Coupled CH₃ and CD₃ tops in dimethyl sulfone

In dimethyl sulfone (SMILES CS(C)(=O)=O), top 1 is a CH₃ on S and top 2 a CD₃ on S. Let φᵢ be top i's angle from the potential's minimum, right-handed about the bond that points out to it. With pᵢ = −i∂/∂φᵢ, yᵢ = 1 − cos 3φᵢ and sᵢ = sin 3φᵢ, the model on the torus is, in cm⁻¹,

H = 5.25p₁² + 2.71p₂² − 0.07p₁p₂ + 478y₁ + 478y₂ + 75y₁y₂ − 75s₁s₂.

The potential was fitted to MP2/def2-TZVP energies of relaxed structures (rms error 2 cm⁻¹), and the kinetic terms come from the moments of inertia; the rounded numbers define H. Each pᵢ is conserved modulo 3. Let E(σ₁,σ₂) be the lowest level with pᵢ ≡ σᵢ, and bound E(0,0), E(1,0), E(0,1), E(1,1) and E(1,−1) well enough to order them. All claims are about this model, not about experiment.

Bounds, including derived ones and the separated tops' levels, are rounded outwards (lower ones down, upper ones up), unless marked ≈. The percentage comes from the printed numbers.

First separate the tops, using −0.07p₁p₂ ≥ −0.035(p₁² + p₂²), 75y₁y₂ ≥ 0 and −75s₁s₂ ≥ −37.5(s₁² + s₂²). Then H ≥ h₁ + h₂, with h₁ = 5.215p₁² + 478y₁ − 37.5s₁² and h₂ = 2.675p₂² + 478y₂ − 37.5s₂². Plane waves with a bounded tail give their two lowest levels from below: h₁ has 95.71 and 283.487 for σ = 0, and 95.71 and 283.485 for σ = ±1; h₂ has 68.895 and 204.974 for σ = 0, and 68.895 and 204.974 for σ = ±1. The sum of the two tops' lowest levels bounds a sector's lowest level. The smaller sum with one top excited, β, bounds its next level.

In every sector the separable bound is 164.605, and β = 300.684.

Against the upper bound E(0,0) ≤ 178.314059 found below, this is 13.7 too low (7.7% of E(0,0), in 400 ms), whereas the product state closest to the last Ritz vector below gives E(0,0) ≤ 178.69, 0.38 higher. Switching on one coupling at a time (uncertified), −0.07p₁p₂ moves the level by −0.0018 and leaves a slack of 0.81; 75y₁y₂ moves the level by 0.66 and leaves a slack of 0.66; −75s₁s₂ moves the level by −0.43 and leaves a slack of 12.

In waves with pᵢ = σᵢ + 3kᵢ, the diagonal is the kinetic energy plus 1031, and the elements for a step in (p₁, p₂) are −276.5 for ±(3, 0), −276.5 for ±(0, 3) and 37.5 for ±(3, 3). Keep |kᵢ| ≤ M. The Ritz vector's mean and variance, evaluated exactly, go into Temple's inequality with β. In the table it first beats the separable bound at M = 4, where it is 178.533 − 208.53/(300.684 − 178.533) ≈ 176.83 for E(0,0). Differences between sectors are taken before the levels' bounds are rounded.

M | E(0,0) | E(1,0) − E(0,0) | E(0,1) − E(0,0) | E(1,1) − E(1,−1) | time
1 | no bound | no bound | no bound | no bound | 7 ms
2 | [71, 203] | [−137, 133] | [−134, 132] | [−143, 143] | 20 ms
3 | [163, 182] | [−19, 18] | [−19, 18] | [−21, 21] | 30 ms
4 | [176.8, 178.6] | [−1.9, 1.8] | [−2.1, 1.8] | [−2.3, 2.3] | 50 ms
5 | [178.22, 178.33] | [−0.11, 0.11] | [−0.15, 0.11] | [−0.16, 0.16] | 80 ms
6 | [178.3104, 178.3144] | [−0.0040, 0.0040] | [−0.007, 0.005] | [−0.007, 0.007] | 200 ms
7 | [178.313972, 178.314065] | [−0.00007, 0.00013] | [−0.00018, 0.00010] | [−0.00018, 0.00018] | 100 ms
8 | [178.314057, 178.314059] | [2.76×10⁻⁵, 3.05×10⁻⁵] | [−3.1×10⁻⁶, 1.6×10⁻⁶] | [−3.2×10⁻⁶, 3.2×10⁻⁶] | 200 ms
9 | [178.314058, 178.314059] | [2.9036×10⁻⁵, 2.9067×10⁻⁵] | [−1.7×10⁻⁸, 3.7×10⁻⁸] | [−3.8×10⁻⁸, 3.8×10⁻⁸] | 300 ms
10 | [178.314058, 178.314059] | [2.9051×10⁻⁵, 2.9052×10⁻⁵] | [1.989×10⁻⁸, 2.032×10⁻⁸] | [−3.1×10⁻¹⁰, 3.1×10⁻¹⁰] | 300 ms
11 | [178.314058, 178.314059] | [2.9051×10⁻⁵, 2.9052×10⁻⁵] | [2.0192×10⁻⁸, 2.0196×10⁻⁸] | [−1.8×10⁻¹², 1.8×10⁻¹²] | 500 ms
12 | [178.314058, 178.314059] | [2.9051×10⁻⁵, 2.9052×10⁻⁵] | [2.0194×10⁻⁸, 2.0195×10⁻⁸] | [−1.2×10⁻¹⁴, 0.4×10⁻¹⁴] | 700 ms
13 | [178.314058, 178.314059] | [2.9051×10⁻⁵, 2.9052×10⁻⁵] | [2.0194×10⁻⁸, 2.0195×10⁻⁸] | [−3.681×10⁻¹⁵, −3.632×10⁻¹⁵] | 900 ms

The sign of E(1,0) − E(0,0) is fixed at M = 8, the sign of E(0,1) − E(0,0) is fixed at M = 10 and the sign of E(1,1) − E(1,−1) is fixed at M = 13. The last row's bounds also put E(1,0) − E(0,1) in [2.9031×10⁻⁵, 2.9032×10⁻⁵] and E(1,1) − E(1,0) in [2.0194×10⁻⁸, 2.0195×10⁻⁸], so the order in dimethyl sulfone is E(0,0) < E(0,1) < E(1,0) < E(1,1) < E(1,−1). The splitting E(1,0) − E(0,0) is 870.92 to 870.96 kHz. For independent tops the splittings would add; here the mean of E(1,±1) departs from that by an amount in [0.99×10⁻¹⁴, 1.01×10⁻¹⁴]. Alone, and uncertified, −0.07p₁p₂ would make E(1,1) − E(1,−1) equal to −2.7×10⁻¹⁵, and −75s₁s₂ to 2.9×10⁻¹⁶.

Gaps and ratios use the printed bounds unless stated. Intermediate decimals and uncertified values are each rounded from full precision. The conclusions use the row M = 13.